Effective mass along ∇x from the ground state's density, in a rhombohedral lattice with space group R3̄m

In the infinite continuum, H = −∇² + (∇²√ρ)/√ρ has ground state √ρ, where

ρ = 1 − 0.3 C₁
C₁ = cos(x + z) + cos(y − z) + cos(x − y − z)

The coordinates are the phases of the reciprocal basis vectors, in which ∇² = ∂x² + ∂x∂y + ∂y² + 0.25∂z². For small k along ∇x the lowest band is φ|k|². Bound φ = m/m*, which is also a mean-field condensate's superfluid fraction at this density.

Bounds are rounded outwards (lower ones down, upper ones up). Percentages come from the printed numbers.

For periodic u, the state √ρ exp(iκ(x + u)) has energy κ²J, where J = ⟨ρ|∇(x + u)|²⟩ is a mean over the cell. The best u is exact to order κ², so φ = min J. Term by term, 0.1 ≤ ρ ≤ 1.9, so φ ≥ 0.1. By Cauchy–Schwarz, any conserved current also gives a lower bound. A uniform one gives φ ≥ 1/⟨1/ρ⟩ ≥ 0.81. At fixed x, ρ averages to 1, so no u(x) improves on φ ≤ 1.

Any u has a residual r = ∇·ρ∇(x + u), and correcting it would lower J by exactly ⟨r (−∇·ρ∇)⁻¹ r⟩. Replacing ρ there by its extremes puts the minimum between J − R/0.1 and J − R/1.9, where R = ⟨r (−∇²)⁻¹ r⟩. These seven waves are needed, with −∇²f = tf:

wave | t | mean square
f₁ = sin(x + z) | 1.25 | 1/2
f₂ = sin(y − z) + sin(x − y − z) | 1.25 | 1
f₃ = sin(x − 2z) | 2 | 1/2
f₄ = sin(y + 2z) + sin(x − y + 2z) | 2 | 1
f₅ = sin(2x − y) + sin(x + y) | 3 | 1
f₆ = sin(2x + 2z) | 5 | 1/2
f₇ = sin(2y − 2z) + sin(2x − 2y − 2z) | 5 | 1

∇x·∇C₁ = −f₁ − 0.5 f₂. So u = 0 has r = 0.3 f₁ + 0.15 f₂ and R = 0.3²×(1/2)/1.25 + 0.15²×1/1.25 ≈ 0.05400, giving 0.460 ≤ φ ≤ 0.972, which gains nothing from below. Next vary u in f₁ and f₂.

−∇·(C₁∇f₁) = (1/2) f₄ + (3/4) f₅ + (5/4) f₆
−∇·(C₁∇f₂) = f₃ − (1/2) f₄ + (3/4) f₅ + (5/4) f₇

With coefficients c₁ and c₂, J = 1 − 0.3 c₁ − 0.3 c₂ + 0.625 c₁² + 1.25 c₂². Near its minimum, u = 0.24 f₁ + 0.12 f₂ has J ≈ 0.9460 and
r = 0.036 f₃ + 0.018 f₄ + 0.081 f₅ + 0.09 f₆ + 0.045 f₇.
Then R ≈ 0.00389 (its largest parts being 56% from f₅, 21% from f₆ and 10% from f₇), so 0.907 ≤ φ ≤ 0.944. The best u has the symmetry of ∇x·∇ρ, and all such waves up to a cutoff give:

symmetrized waves in u | J ≤ | φ ≥ | φ ≤ | width/(1 − φ) | time
2 with t ≤ 1.25 | 0.947 | 0.907 | 0.944 | 63% | 0.8 ms
5 with t ≤ 2.25 | 0.946 | 0.910 | 0.944 | 57% | 0.7 ms
12 with t ≤ 5 | 0.9416 | 0.9368 | 0.9414 | 7.8% | 15 ms
28 with t ≤ 9 | 0.94101 | 0.94006 | 0.94097 | 1.5% | 1 ms
66 with t ≤ 17 | 0.94086 | 0.94072 | 0.94086 | 0.24% | 21 ms
151 with t ≤ 30 | 0.940833 | 0.940816 | 0.940832 | 0.027% | 17 ms
343 with t ≤ 53 | 0.94082941 | 0.94082851 | 0.94082936 | 0.0014% | 0.1 s

So 1.06289199 ≤ m*/m ≤ 1.06289297. Second order in ρ − 1 gives 1 − 0.05400, which is provably too high, by about 8.7% of 1 − φ. Along ∇z, φ lies in [0.9709, 0.9710], so that direction is lighter.

Changing the modulation gives:

ρ | second order | certified φ
1 − 0.15 C₁ | 0.9865 | [0.9862, 0.9863]